Order of two Bloch levels at L in a face-centred cubic lattice with space group Fd3̄m

A particle in the infinite continuum has H = −∇² + V, with

V = −C₁ + 0.4 C₂
C₁ = sin(x + y) sin z + cos(x − y) cos z
C₂ = cos(2x + 2y) − cos(2x − 2y) + cyclic

Lengths are in units of a/2π and energies of (2πħ/a)²/2m, for a cube of side a. Reciprocal vectors G = (h, j, l) have integer entries that are all even or all odd, and |G|² = h² + j² + l².

At Bloch vector k = (1/2, 1/2, 1/2), sector A is even under (x, y, z) → (z, y, x) and (−y, −x, −z). Sector B is even under (z, y, x), and odd under (−x, −z, −y). Bound their lowest levels, E_A and E_B, and Δ = E_B − E_A. “+ cyclic” adds the two images, under x → y → z → x, of all the terms before it in its sum.

Bounds are rounded outwards (lower ones down, upper ones up). Percentages and bounds on Δ come from the printed numbers.

Term by term V ≥ −(1×2 + 0.4×6) = −4.4, and subdividing the cell proves V ≥ v = −3.82.

Sector A has symmetrized waves of kinetic energy 0.75, 2.75, 4.75, …, of which eleven are needed.

function | kinetic energy t | mean square
f₁ = cos(x/2 + y/2 + z/2) | 0.75 | 1/2
f₂ = cos(3x/2 − y/2 − z/2) + cyclic | 2.75 | 3/2
f₃ = cos(3x/2 + 3y/2 − z/2) + cyclic | 4.75 | 3/2
f₄ = cos(5x/2 + y/2 + z/2) + cyclic | 6.75 | 3/2
f₅ = cos(3x/2 + 3y/2 + 3z/2) | 6.75 | 1/2
f₆ = cos(5x/2 − 3y/2 + z/2) + cos(5x/2 + y/2 − 3z/2) + cyclic | 8.75 | 3
f₇ = cos(5x/2 − 3y/2 − 3z/2) + cyclic | 10.75 | 3/2
f₈ = cos(5x/2 + 5y/2 + z/2) + cyclic | 12.75 | 3/2
f₉ = cos(7x/2 + 3y/2 − z/2) + cos(7x/2 − y/2 + 3z/2) + cyclic | 14.75 | 3
f₁₀ = cos(5x/2 + 5y/2 − 3z/2) + cyclic | 14.75 | 3/2
f₁₁ = cos(7x/2 − 5y/2 − z/2) + cos(7x/2 − y/2 − 5z/2) + cyclic | 18.75 | 3

C₁f₁ = −(1/4) f₁ + (1/4) f₂ + (1/4) f₃ − (1/4) f₅
C₂f₁ = (1/2) f₃ − (1/2) f₆ + (1/2) f₈
Vf₁ = 0.25 f₁ − 0.25 f₂ − 0.05 f₃ + 0.25 f₅ − 0.2 f₆ + 0.2 f₈
C₁f₂ = (3/4) f₁ + (1/2) f₂ − (1/4) f₃ − (1/4) f₄ + (1/4) f₆ + (1/4) f₇
C₂f₂ = −f₂ + f₄ + (3/2) f₅ − f₇ + (1/2) f₉ + (1/2) f₁₀ − (1/2) f₁₁
Vf₂ = −0.75 f₁ − 0.9 f₂ + 0.25 f₃ + 0.65 f₄ + 0.6 f₅ − 0.25 f₆ − 0.65 f₇ + 0.2 f₉ + 0.2 f₁₀ − 0.2 f₁₁

So f₁ has energy θ = 0.75 + 0.25 = 1, and squared couplings (after normalization) w₂ = 0.25²×3 = 0.1875, w₃ = 0.05²×3 = 0.0075, w₅ = 0.25² = 0.0625, w₆ = 0.2²×6 = 0.24 and w₈ = 0.2²×3 = 0.12. Orthogonal to f₁ and f₂, H ≥ t + v ≥ 4.75 − 3.82 = 0.93. So E = 0.6 is a lower bound if the Schur complement of H − E on f₁ and f₂ is nonnegative. Each other function lowers that by at most the product of its couplings over t + v − E, which leaves 1/2 × [[a, b], [b, c]], with
a = 0.4 − 0.0075/0.33 − 0.0625/2.33 − 0.24/4.33 − 0.12/8.33 ≥ 0.28
c = 3.75 − 0.1875/0.33 − 1.6275/2.33 − 0.375/4.33 − 1.2675/6.33 − 0.36/10.33 − 0.24/14.33 ≥ 2.144
|b| = |−0.75 + 0.0375/0.33 − 0.15/2.33 − 0.3/4.33| ≤ 0.771
As a > 0 and ac ≥ b², E_A ≥ 0.6. From above, f₁ + u f₂ has energy (1 − 1.5 u + 5.55 u²)/(1 + 3 u²), and u = 0.24 gives E_A ≤ 0.82.

Sector B starts at t = 0.75, 2.75, 4.75, …, of which twelve are needed.

function | t | mean square
g₁ = sin(x/2 + y/2 + z/2) | 0.75 | 1/2
g₂ = sin(3x/2 − y/2 − z/2) + cyclic | 2.75 | 3/2
g₃ = sin(3x/2 + 3y/2 − z/2) + cyclic | 4.75 | 3/2
g₄ = sin(5x/2 + y/2 + z/2) + cyclic | 6.75 | 3/2
g₅ = sin(3x/2 + 3y/2 + 3z/2) | 6.75 | 1/2
g₆ = sin(5x/2 − 3y/2 + z/2) + sin(5x/2 + y/2 − 3z/2) + cyclic | 8.75 | 3
g₇ = sin(7x/2 − y/2 − z/2) + cyclic | 12.75 | 3/2
g₈ = sin(5x/2 + 5y/2 + z/2) + cyclic | 12.75 | 3/2
g₉ = sin(5x/2 + 5y/2 − 3z/2) + cyclic | 14.75 | 3/2
g₁₀ = sin(7x/2 + 3y/2 + 3z/2) + cyclic | 16.75 | 3/2
g₁₁ = sin(7x/2 − 5y/2 + 3z/2) + sin(7x/2 + 3y/2 − 5z/2) + cyclic | 20.75 | 3
g₁₂ = sin(7x/2 + 7y/2 − z/2) + cyclic | 24.75 | 3/2

C₁g₁ = (1/4) g₁ + (1/4) g₂ + (1/4) g₃ − (1/4) g₅
C₂g₁ = −(1/2) g₃ − (1/2) g₆ + (1/2) g₈
Vg₁ = −0.25 g₁ − 0.25 g₂ − 0.45 g₃ + 0.25 g₅ − 0.2 g₆ + 0.2 g₈
C₁g₃ = (3/4) g₁ + (1/4) g₂ + (1/2) g₄ + (1/4) g₆ − (1/4) g₈ + (1/4) g₉
C₂g₃ = −(3/2) g₁ − g₃ − (1/2) g₆ − g₇ + g₁₀ − (1/2) g₁₁ + (1/2) g₁₂
Vg₃ = −1.35 g₁ − 0.25 g₂ − 0.4 g₃ − 0.5 g₄ − 0.45 g₆ − 0.4 g₇ + 0.25 g₈ − 0.25 g₉ + 0.4 g₁₀ − 0.2 g₁₁ + 0.2 g₁₂

Here θ = 0.75 − 0.25 = 0.5, and w₂ = 0.25²×3 = 0.1875, w₃ = 0.45²×3 = 0.6075, w₅ = 0.25² = 0.0625, w₆ = 0.2²×6 = 0.24 and w₈ = 0.2²×3 = 0.12. Keeping g₁ and g₃, with E = −1.23 below 2.75 − 3.82:
a = 1.73 − 0.1875/0.16 − 0.0625/4.16 − 0.24/6.16 − 0.12/10.16 ≥ 0.492
c = 16.74 − 0.1875/0.16 − 0.75/4.16 − 1.215/6.16 − 0.6675/10.16 − 0.1875/12.16 − 0.48/14.16 − 0.24/18.16 − 0.12/22.16 ≥ 15.056
|b| = |−1.35 − 0.1875/0.16 − 0.54/6.16 − 0.15/10.16| ≤ 2.625
As a > 0 and ac ≥ b², E_B ≥ −1.23. From above, g₁ + u g₃ has energy (0.5 − 2.7 u + 13.05 u²)/(1 + 3 u²), and u = 0.11 gives E_B ≤ 0.35.

So far −2.05 ≤ Δ ≤ −0.25, which already puts B lower. Now let P project on a sector's n functions of least kinetic energy, listed above or not. Ritz's upper bound ignores the rest. Schur's lower bound keeps the couplings to them, but lowers V to −3.82 among them. Aronszajn's lowers W = V + 3.82 ≥ 0 to WP(PWP)⁻¹PW, and also bounds the second level, which Temple's inequality needs.

sector | n | Ritz (upper) | Schur | Aronszajn | Temple | (upper − best lower)/splitting | time
A | 1 | 1.00 | −1.16 | −1.12 | no bound | 394% | 4 ms
A | 3 | 0.82 | 0.60 | 0.63 | −0.07 | 35% | 4 ms
A | 7 | 0.725 | 0.701 | 0.702 | 0.525 | 4.3% | 4 ms
A | 16 | 0.70735 | 0.70701 | 0.70702 | 0.70090 | 0.061% | 5 ms
A | 39 | 0.70705753 | 0.70705719 | 0.70705720 | 0.70704418 | 6.1×10⁻⁵% | 7 ms
B | 1 | 0.50 | −1.21 | −1.15 | no bound | 307% | 4 ms
B | 3 | 0.27 | 0.10 | 0.12 | −0.05 | 28% | 5 ms
B | 7 | 0.190 | 0.162 | 0.163 | 0.096 | 5.0% | 5 ms
B | 16 | 0.16956 | 0.16918 | 0.16919 | 0.16657 | 0.069% | 6 ms
B | 39 | 0.16923325 | 0.16923260 | 0.16923261 | 0.16922299 | 0.00012% | 6 ms

Hence −0.53782492 ≤ Δ ≤ −0.53782395, and B is lower. Among all the levels at this k (uncertified), E_A is band 2 and E_B is band 1.

First-order perturbation theory gives Δ = −0.5. Second order gives 1 − 0.1875/2 − 0.0075/4 − 0.0625/6 − 0.24/8 − 0.12/12 ≈ 0.854 for A, which is provably too high, by about 27% of |Δ|. For B it gives 0.5 − 0.1875/2 − 0.6075/4 − 0.0625/6 − 0.24/8 − 0.12/12 ≈ 0.204, which is provably too high, by about 6.5% of |Δ|.

Against E_B ≈ 0.16923, at n = 7 the Ritz value, 0.18926, is 0.02003 too high and the Schur bound, 0.16254, is 0.00669 too low. The omitted part of the state has mean kinetic energy 13 and mean potential −0.9 (uncertified), where the bound assumes −3.82. Giving every omitted function the least of their kinetic energies, 12.75, makes the Schur bound 0.16073, which multiplies its error by 1.3. Using the floor −4.4 instead makes the Schur bound 0.16071, which multiplies its error by 1.3.